Free energy of a mixed-spin Heisenberg cluster on an open chain of 6

Quantum spins a, c, e of size 2 and b, d, f of size 1/2 have H = ΣJ S·S′ = a·b + b·c + c·d + d·e + e·f. With ħ and Boltzmann's constant 1, bound F = −T ln Z at T = 2.

Bounds are rounded outwards (lower ones down, upper ones up), and the gaps between them come from the printed numbers.

There are 5³ × 2³ = 1000 states. With X = S(S + 1) = 6 and 3/4, the means mₙ of Hⁿ over them are m₁ = 0, m₂ = ΣJ²XX′/3 = (5×(3/4)×6)/3 = 15/2 and, with no triangles, m₃ = −ΣJ³XX′/6 = −(5×(3/4)×6)/6 = −15/4. Exact integer traces give the next ones as 1077/8, −3255/16, 105693/32, −576303/64.

Adding angular momenta, b·(a + c) ≥ −5/2, d·(c + e) ≥ −5/2 and e·f ≥ −3/2, so H ≥ −13/2. Parallel spins give the ceiling 5.

Z/1000 is the mean over the spectrum of φ(x) = exp(−(1/2)x), whose derivatives alternate in sign. A Gauss, Radau or Lobatto rule replaces the spectrum by a few weighted nodes with the same first K moments. It fixes none, one or both of those two ends as nodes, and the others are the roots of an orthogonal polynomial. By Hermite's remainder it overestimates Z if it has a node at −13/2, and otherwise underestimates it.
K = 2: Radau gives (30/199) φ(−13/2) + (169/199) φ(15/13) ≈ 3.888 + 0.477, so F ≥ −16.763.
   Radau gives (10/13) φ(−3/2) + (3/13) φ(5) ≈ 1.628 + 0.019, so F ≤ −14.813.
K = 3: Lobatto gives (60/713) φ(−13/2) + 0.7608 φ(−3/10) + (189/1219) φ(5) ≈ 2.170 + 0.884 + 0.013, so F ≥ −16.057.
   Gauss, from the roots of 2x² + x − 15, gives (5/11) φ(−3) + (6/11) φ(5/2) ≈ 2.037 + 0.156, so F ≤ −15.386.
K = 4: Radau, from the roots of 210x² − 337x − 1065, gives (255/4999) φ(−13/2) + 0.56440 φ(−1.5883) + 0.3846 φ(3.193) ≈ 1.3156 + 1.2488 + 0.0779, so F ≥ −15.759.
   Radau, from the roots of 40x² + 122x − 147, gives 0.2757 φ(−3.975) + 0.6197 φ(0.9246) + (153/1463) φ(5) ≈ 2.012 + 0.390 + 0.009, so F ≤ −15.575.
K = 5: Lobatto, from the roots of 1250x² + 955x − 5451, gives 0.036227 φ(−13/2) + 0.4008 φ(−2.505) + 0.4834 φ(1.741) + 0.07958 φ(5) ≈ 0.9343 + 1.4024 + 0.2024 + 0.0065, so F ≥ −15.685.
   Gauss, from the roots of 340x³ + 480x² − 5863x − 2325, gives 0.164362 φ(−4.74330) + 0.56693 φ(−0.38763) + 0.2687 φ(3.719) ≈ 1.76115 + 0.68818 + 0.04185, so F ≤ −15.641.
K = 6: Radau, from the roots of x³ − 1.28952x² − 12.9092x + 6.86115, gives 0.02752525 φ(−13/2) + 0.271095 φ(−3.28153) + 0.50168 φ(0.51556) + 0.1997 φ(4.055) ≈ 0.70989 + 1.39861 + 0.38768 + 0.02629, so F ≥ −15.666.
   Radau, from the roots of x³ + 4.21085x² − 8.70691x − 17.1249, gives 0.10740 φ(−5.2481) + 0.463212 φ(−1.36072) + 0.3663 φ(2.398) + 0.06312 φ(5) ≈ 1.4812 + 0.9147 + 0.1104 + 0.0052, so F ≤ −15.657.

Twenty traces took 0.2 s. Gaps are relative to −T ln 1000 − F, which is 1.85 at the last row's midpoint.
K | F ≥ | F ≤ | gap
6 | −15.6660 | −15.6572 | 0.48%
7 | −15.6627 | −15.6611 | 0.086%
8 | −15.66197 | −15.66172 | 0.014%
9 | −15.661853 | −15.661817 | 0.0019%
10 | −15.6618371 | −15.6618325 | 0.00025%
11 | −15.66183494 | −15.66183440 | 2.9×10⁻⁵%
For the lower bound at K = 6, the bond-by-bond floor −15/2 gives −15.6703, and the floor −6.44 from a certified diagonalization gives −15.6658.

Lieb's coherent-state bounds put Z/1000 between those of classical spins of lengths S and S + 1. On this tree they are products of sinh(u)/u over bonds, where u is |J|/T times the two lengths. The shorter spins have u = 1/2 (×5) and the longer ones 9/4 (×5), so −21.17 ≤ F ≤ −14.22.

The susceptibility has χT = tr M²e^(−H/T)/Z, with M = ΣSᶻ. The same rules bound that trace, on the spectrum weighted by M², and it is divided by the opposite bound on Z. The mean of M² over all states is ΣX/3 = 27/4, that of M²H is (2/9)ΣJXX′ = 5, and higher powers of H give 457/8, 1103/16, 34435/32, 47615/64. With K = 12:
T | F ≥ | F ≤ | χT ≥ | χT ≤
8 | −55.738 | −55.737 | 6.181 | 6.182
4 | −28.584 | −28.583 | 5.740 | 5.741
2 | −15.662 | −15.661 | 5.255 | 5.256
1 | −10.090 | −10.089 | 5.311 | 5.313
1/2 | −7.940 | −7.933 | 6.15 | 6.30